Stark shift of 1,1,2-trifluoroethane at 5 kV/cm

Treat 1,1,2-trifluoroethane (SMILES FCC(F)F), with the dihedral H–C–C–F near 55°, as a rigid rotor with principal axes a, b and c, ignoring nuclear spin and any torsion or inversion (whose tunnelling can average away a component of a real dipole). Its calculated dipole (B3LYP/def2-SVPD) is 0.25 D along the a axis, 1.52 D along the b axis and 0.35 D along the c axis. With no angular momentum about the field, a state is a function of the field's direction n = (x, y, z) in the frame (a, b, c). In GHz, with its rounded rotational constants, a coupling of 0.5034 per D·kV/cm and L = −i n×∇ on the unit sphere,

H = 9.09 L_x² + 3.63 L_y² + 2.8 L_z² − 0.63x − 3.83y − 0.88z.

Bound its lowest eigenvalue E, and how well 5 kV/cm orients the dipole. All claims are about this model, not about experiment.

Bounds, including derived ones and any figure marked "at least", are rounded outwards (lower ones down, upper ones up), and the field term's minimum is rounded down. Gaps and percentages come from the printed bounds.

The field term alone gives E ≥ −3.97998. To use the kinetic energy, take Barta's bound E ≥ min Hψ/ψ with ψ = exp(k·n). The linear part of this local energy is (6.43k_x − 0.63)x + (11.89k_y − 3.83)y + (12.72k_z − 0.88)z, and the rest is −9.09(n×k)_x² − 3.63(n×k)_y² − 2.8(n×k)_z². Cancelling the linear part, with k ≈ (0.098, 0.322, 0.0692), proves E ≥ −1.022. The better choice k = (0.08, 0.277, 0.06) has

Hψ/ψ ≈ −0.1156x − 0.5365y − 0.1168z − 0.2279x² + 0.1241xy + 0.0348xz − 0.0506y² + 0.3022yz − 0.7207z².

Add 0.754(x² + y² + z² − 1), which is zero, and complete the squares:

0.5261(x + 0.1179y + 0.03312z − 0.1099)² + 0.696(y + 0.2141z − 0.3756)² + 0.0008192(z − 0.6305)² − 0.8589.

Done in exact fractions, this gives E ≥ −0.859.

From above, k = (0.09, 0.313, 0.067) has |⟨n⟩| = coth 2|k| − 1/(2|k|) = 0.215397, with |k| = 0.332503, and energy (0.215397/0.332503)(3.215·0.09² + 5.945·0.313² + 6.36·0.067² − 0.63·0.09 − 3.83·0.313 − 0.88·0.067). Hence E ≤ −0.4388.

For a convergent ladder, keep the spherical harmonics up to J, and within the rest replace the field term by its minimum, about −3.97998. That lowers H and leaves only shell J + 1 coupled; higher shells lie above 2.8(J + 2)(J + 3) − 3.97998. At J = 0 the coupled levels solve E = −0.63²/[3(2.450 − E)] − 3.83²/[3(7.910 − E)] − 0.88²/[3(8.740 − E)], and the bound is the least of all these.

J | lower | Ritz (upper) | gap/|E| | time
0 | −0.65 | 0 | 148% | 5 ms
1 | −0.4412 | −0.4355 | 1.3% | 7 ms
2 | −0.440376 | −0.440361 | 0.0034% | 6 ms
3 | −0.44037459 | −0.44037456 | 6.8×10⁻⁶% | 6 ms

So the exponentials miss E by 95% from below and 0.36% from above, and the ladder passes them at J = 0 and J = 2. Second-order perturbation theory, −(0.63²/6.43 + 3.83²/11.89 + 0.88²/12.72)/3 = −0.4521, is too low by at least 0.011. Harmonic libration about the field, with quanta 4.756 and 8.442, gives half their sum less 3.97998, or 2.619, too high by at least 3.0. Taken alone, the dipole along a gives [−0.020528, −0.020527], the dipole along b gives [−0.40185, −0.40184] and the dipole along c gives [−0.020271, −0.020270]; their sum is too low by at least 0.0022.

E is concave in the field, and its slope against the relative field is −√(0.63² + 3.83² + 0.88²)⟨cos⟩, for the angle between dipole and field. At 4.95 and 5.05 kV/cm it is at least −0.431828 and −0.449, against at most −0.440374 midway. So (−0.431828 + 0.440374)/0.01 ≤ √(0.63² + 3.83² + 0.88²)⟨cos⟩ ≤ (−0.440374 + 0.449)/0.01, and for 1,1,2-trifluoroethane ⟨cos⟩ lies in [0.2147, 0.2168]. The last Ritz state has ⟨n⟩ = (0.061, 0.204, 0.044), uncertified, for a dipole along (0.158, 0.962, 0.221). The next eigenvalue of this H, 6.43 above E without a field, lies in [6.265435, 6.265438] by the last row's matrices, which is 6.70580 to 6.70582 above it.

Gaps and ratios use the printed bounds unless stated. Intermediate decimals and uncertified values are each rounded from full precision. The comparisons with E use the table's best bounds, which are tighter than the worked exponentials'.